A waveguide of width 3 with two bulges

x | 0 | 1 | 2 | 6 | 10 | 14 | 16 | 17
ceiling | 3 | 5 | 4 | 1 | 4 | 5 | 5 | 3
floor | 0 | 0 | 0 | 0 | 0 | 0 | 0 | 0

Two hard walls run straight between these heights, and level beyond them. Bound the eigenvalues λₙ of −∇² below the continuum.

Bounds are rounded outwards (lower ones down, upper ones up), and all levels with the potential V are rounded down. Gaps and percentages come from the printed numbers.

The continuum's edge is π²/9 = 1.096623. A cross-section of width w costs at least V = π²/w², so the lowest level of −f″ + Vf is a lower bound. Trial states f(x) times the local transverse ground state instead see W = V + (π²(a² + ab + b²)/3 + (a − b)²/4)/w², where a and b are the floor's and ceiling's slopes. So every level of −f″ + Wf is an upper bound (Born–Huang).

x | w | a, b | Ww²
0 to 1 | 3 to 5 | 0, 2 | 7π²/3 + 1 = 24.03
1 to 2 | 5 to 4 | 0, −1 | 4π²/3 + 1/4 = 13.41
2 to 6 | 4 to 1 | 0, −3/4 | 19π²/16 + 9/64 = 11.86
6 to 10 | 1 to 4 | 0, 3/4 | 19π²/16 + 9/64 = 11.86
10 to 14 | 4 to 5 | 0, 1/4 | 49π²/48 + 1/64 = 10.09
14 to 16 | 5 | 0, 0 | π² = 9.870
16 to 17 | 5 to 3 | 0, −2 | 7π²/3 + 1 = 24.03

At the energy edge − κ², the solution that decays on the left starts with f′/f = κ. By Sturm, a level lies lower exactly if f has a node or ends with f′/f < −κ. In unit steps, integrate with each step's least V at κ = 0.76, and with its largest W at κ = 0.67. The integration carries unrounded values.

to x | w there | least V | f′/f | largest W | f′/f
1 | 5 | 0.395 | 0.352 | 2.670 | 1.364
2 | 4 | 0.395 | 0.162 | 0.838 | 0.676
3 | 13/4 | 0.617 | 0.222 | 1.123 | 0.686
4 | 5/2 | 0.934 | 0.492 | 1.898 | 1.062
5 | 7/4 | 1.579 | 0.941 | 3.873 | 1.771
6 | 1 | 3.223 | 1.611 | 11.861 | 3.346
7 | 7/4 | 3.223 | 1.643 | 11.861 | 3.349
8 | 5/2 | 1.579 | 1.092 | 3.873 | 1.826
9 | 13/4 | 0.934 | 0.743 | 1.898 | 1.177
10 | 4 | 0.617 | 0.487 | 1.123 | 0.786
11 | 17/4 | 0.546 | 0.347 | 0.631 | 0.430
12 | 9/2 | 0.487 | 0.233 | 0.559 | 0.234
13 | 19/4 | 0.437 | 0.120 | 0.498 | 0.062
14 | 5 | 0.395 | −0.008 | 0.447 | −0.144
15 | 5 | 0.395 | −0.139 | 0.395 | −0.499
16 | 5 | 0.395 | −0.314 | 0.395 | −1.709
17 | 3 | 0.395 | −0.661 | 2.670 | node

The first ends above −0.76 with no node, so no level is below 0.5190. The second has a node, so λ₁ ≤ 0.6478. These and finer steps give these levels, where with V only the first is a bound:

step | levels with V | with W
1 | 0.5232, 0.7563, 0.8137 | 0.6391
1/4 | 0.5438, 0.8456, 0.8608 | 0.6029, 1.0145
1/32 | 0.5511, 0.8773, 0.8790 | 0.5943, 0.9929

Cutting off a lead 1.5 widths down with a Robin wall of coefficient κ leaves a tail that costs at least its threshold minus κ². So λₙ is at least the smaller of that and the cut region's n-th level, which finite elements bound by Lehmann–Goerisch. The same functions, with tails that decay at the rate κ, give upper bounds. Binding is the edge minus the upper bound.

n | κ | lower | upper | binding/edge | gap/binding
1 | 0.7168 | 0.582632 | 0.582634 | 46.9% | 0.00039%
2 | 0.38 | 0.952149 | 0.952156 | 13.2% | 0.0048%
3 | 0.3026 | 1.00496 | 1.00499 | 8.36% | 0.033%

Neumann cuts at x = 0 and 17 leave level 4 at or above 1.359, so exactly three levels lie below the edge. Of the binding energies of the first three, in steps of 1/32, V gives 106%, 152% and 237%, and W gives 98%, 72% and nothing.